Four estimates tested against bounds for the Bose–Hubbard model on two triangles that share a side

The bonds ⟨ij⟩ are 1–2, 1–3, 2–3, 2–4, 3–4. N bosons have H = −Σ t(bᵢ†bⱼ + bⱼ†bᵢ) + Σ U nᵢ(nᵢ − 1)/2. On which side of the lowest eigenvalue E₀ do the usual estimates from three moments of a state φ fall?
  (a) N = 3; t = 1; U = 4; φ is built from a configuration of lowest energy
  (b) N = 3; t = 1; U = −2; φ is built from a configuration of lowest energy

Bounds are rounded outwards (lower ones down, upper ones up), while estimates and Ritz values are rounded to the nearest. Percentages come from the rounded numbers as printed.

(a) Use the symmetric wavefunction ψ of the N positions, labelled by the sites' occupations. A hop from a site with n bosons then carries a factor n. No off-diagonal element is positive, so by Perron–Frobenius some ground state is nonnegative and has every symmetry. Up to the site permutations (1 4) and (2 3), the amplitudes (with their weights) are ψ₁ on 3000 (2), ψ₂ on 2100 (12), ψ₃ on 2001 (6), ψ₄ on 1200 (12), ψ₅ on 1110 (12), ψ₆ on 1101 (12), ψ₇ on 0300 (2), ψ₈ on 0210 (6). The weight w counts the configurations that share an amplitude, times N!/Π nᵢ!. H is symmetric for the squared norm Σ wψ², and ⟨H⟩ = Σ wψ(Hψ)/Σ wψ². On the amplitudes, H acts as
  (Hψ)₁ = 12ψ₁ − 6ψ₂
  (Hψ)₂ = −ψ₁ + 3ψ₂ − ψ₃ − 2ψ₄ − 2ψ₅
  (Hψ)₃ = −2ψ₂ + 4ψ₃ − 4ψ₆
  (Hψ)₄ = −2ψ₂ + 4ψ₄ − 2ψ₅ − 2ψ₆ − ψ₇ − ψ₈
  (Hψ)₅ = −2ψ₂ − 2ψ₄ − 2ψ₆ − 2ψ₈
  (Hψ)₆ = −2ψ₃ − 2ψ₄ − 2ψ₅ − ψ₆
  (Hψ)₇ = −6ψ₄ + 12ψ₇ − 3ψ₈
  (Hψ)₈ = −2ψ₄ − 4ψ₅ − ψ₇ + 2ψ₈

φ = (0, 0, 0, 0, 1, 0, 0, 0) has Hφ = (0, −2, 0, −2, 0, −2, 0, −4) and H²φ = (12, −2, 12, 4, 20, 6, 24, −4). Its means of H, H² and H³ are 0/12, 240/12, −96/12, so its energy is η = 0, with variance σ² = 20 and third central moment κ = −8. In the span of φ and Hφ, the Ritz values are η + y ± √(y² + σ²) with y = κ/(2σ²), here −1/5 ± √(1/25 + 20) ≈ −4.677, 4.277, and φ's squared overlap with the lower state is p = [1 + y/√(y² + σ²)]/2 ≈ 0.478.

For any positive ψ, the lowest level is a weighted average of the entry-by-entry ratios Hψ/ψ, as the overlap of ψ with that nonnegative ground state shows. So the least ratio is a lower bound (Barta), while ⟨H⟩ is an upper bound. ψ = (8, 23, 25, 31, 50, 47, 17, 37) gives Hψ = (−42, −126, −134, −170, −276, −259, −93, −205), with ratios of about −5.25, −5.48, −5.36, −5.48, −5.52, −5.51, −5.47, −5.54. The least gives E₀ ≥ −205/37 ≥ −5.5406, and ⟨H⟩ = (−672 − 34776 − 20100 − 63240 − 165600 − 146076 − 3162 − 45510)/(128 + 6348 + 3750 + 11532 + 30000 + 26508 + 578 + 8214) ≤ −5.5036.

Hence −5.5406 ≤ E₀ ≤ −5.5036, a gap of 0.67% of the trial energy's depth below the best unsymmetrized configuration (at 0). Numerically (uncertified) E₀ ≈ −5.5038, so the lower bound has over 99% of the slack.

Set against that enclosure, the estimates from φ (with the Ritz values and p unrounded) are
  Weinstein, η − σ: −4.472, above E₀
  Temple, η − σ²/(β − η) with the upper Ritz value for β: −4.677, above E₀
  Davidson, which multiplies the lower Ritz value's gain on η by 2 − p: −7.119, below E₀
  connected moments, η − σ⁴/κ: 50.000, above E₀
Temple's formula has returned the lower Ritz value, an upper bound: it needs a β that is at most the second level. Weinstein's interval η ± σ always holds some level, but here not the lowest.

(b) Now
  (Hψ)₁ = −6ψ₁ − 6ψ₂
  (Hψ)₂ = −ψ₁ − 3ψ₂ − ψ₃ − 2ψ₄ − 2ψ₅
  (Hψ)₃ = −2ψ₂ − 2ψ₃ − 4ψ₆
  (Hψ)₄ = −2ψ₂ − 2ψ₄ − 2ψ₅ − 2ψ₆ − ψ₇ − ψ₈
  (Hψ)₅ = −2ψ₂ − 2ψ₄ − 2ψ₆ − 2ψ₈
  (Hψ)₆ = −2ψ₃ − 2ψ₄ − 2ψ₅ − ψ₆
  (Hψ)₇ = −6ψ₄ − 6ψ₇ − 3ψ₈
  (Hψ)₈ = −2ψ₄ − 4ψ₅ − ψ₇ − 4ψ₈

φ = (1, 0, 0, 0, 0, 0, 0, 0) has Hφ = (−6, −1, 0, 0, 0, 0, 0, 0) and H²φ = (42, 9, 2, 2, 2, 0, 0, 0). Its means of H, H² and H³ are −12/2, 84/2, −612/2, so η = −6, with σ² = 6 and κ = 18. The Ritz values are −9/2 ± √(9/4 + 6) ≈ −7.372, −1.628, and p ≈ 0.761.

ψ = (27, 17, 10, 22, 16, 11, 56, 28) gives Hψ = (−264, −164, −98, −216, −156, −107, −552, −276), with ratios of about −9.78, −9.65, −9.8, −9.82, −9.75, −9.73, −9.86, −9.86. The least gives E₀ ≥ −69/7 ≥ −9.8572, and ⟨H⟩ = (−14256 − 33456 − 5880 − 57024 − 29952 − 14124 − 61824 − 46368)/(1458 + 3468 + 600 + 5808 + 3072 + 1452 + 6272 + 4704) ≤ −9.7966.

Hence −9.8572 ≤ E₀ ≤ −9.7966, a gap of 1.6% of the trial energy's depth below the best unsymmetrized configuration (at −6). Numerically E₀ ≈ −9.7980, so the lower bound has 98% of the slack.

Set against that enclosure, the estimates from φ (with the Ritz values and p unrounded) are
  Weinstein: −8.449, above E₀
  Temple: −7.372, above E₀
  Davidson: −7.700, above E₀
  connected moments: −8.000, above E₀